Bound states of a waveguide link with two leads

· A · · ·
· B C D E
← F · · ↓

A to F are unit squares. Each arrow continues its row or column to infinity. With hard walls, bound the eigenvalues λₙ of −∇² below the continuum.

Bounds are rounded outwards (lower ones down, upper ones up). Gaps and binding energies come from the printed numbers.

The leads are 1 wide, so the continuum's edge is π² = 9.869604. Cutting off the leads and separating these pieces, with Neumann conditions on all sides that aren't entirely wall, can only lower any level that lies below the edge:

piece | size | hard on | levels/π²
A | 1×1 | left, right, top | too high: 1 + (1/2)² = 5/4
B | 1×1 | left | (1/2)² + 0 = 1/4; too high: (1/2)² + 1 = 5/4
CD | 2×1 | bottom, top | too high: 0 + 1 = 1
E | 1×1 | right, top | (1/2)² + (1/2)² = 1/2; too high: (1/2)² + (3/2)² = 5/2
F | 1×1 | right, bottom | (1/2)² + (1/2)² = 1/2; too high: (1/2)² + (3/2)² = 5/2

With three values below 1, at most three levels lie there. Hard walls around BCDE give 17/16, too high to show binding.

Cut each lead off. A hard wall at the cut raises the levels. A Robin wall with the coefficient κ = √(t − ε), where t is that lead's threshold, can only lower any level that lies below the energy ε. With ε at the edge, finite elements (Lehmann–Goerisch from below, Ritz from above) bracket the count:

lead kept, in widths | Robin levels ≥ | hard levels ≤ | count | time
0 | 7.166, 8.239, 10.12 | 8.058, 10.97 | 1 to 2 | 0.3 s
1/2 | 7.595, 8.907, 10.10 | 7.763, 9.789, 11.48 | 2 | 0.3 s
3/2 | 7.673, 9.137, 10.00 | 7.683, 9.279, 10.51 | 2 | 0.2 s

Putting ε at each level gives the lower bounds below, and trial tails that decay at the rate κ give the upper ones. Binding is the edge minus the upper bound.

n | κ | lower | upper | binding/edge | gap/binding
1 | 1.48 | 7.67765 | 7.67789 | 22.2% | 0.011%
2 | 0.8191 | 9.19814 | 9.19842 | 6.80% | 0.042%

So exactly two levels lie below the edge. The maps give the trial probabilities in percent (uncertified), with the sign of ψ, or ± where both signs matter.

n = 1, with 4% in the leads:
 6  ·  ·  ·
55 13  1 <1
21  ·  ·  ·

n = 2, with 30% in the leads:
 <1   ·   ·   ·
 <1  +2 +21 +46
 −1   ·   ·   ·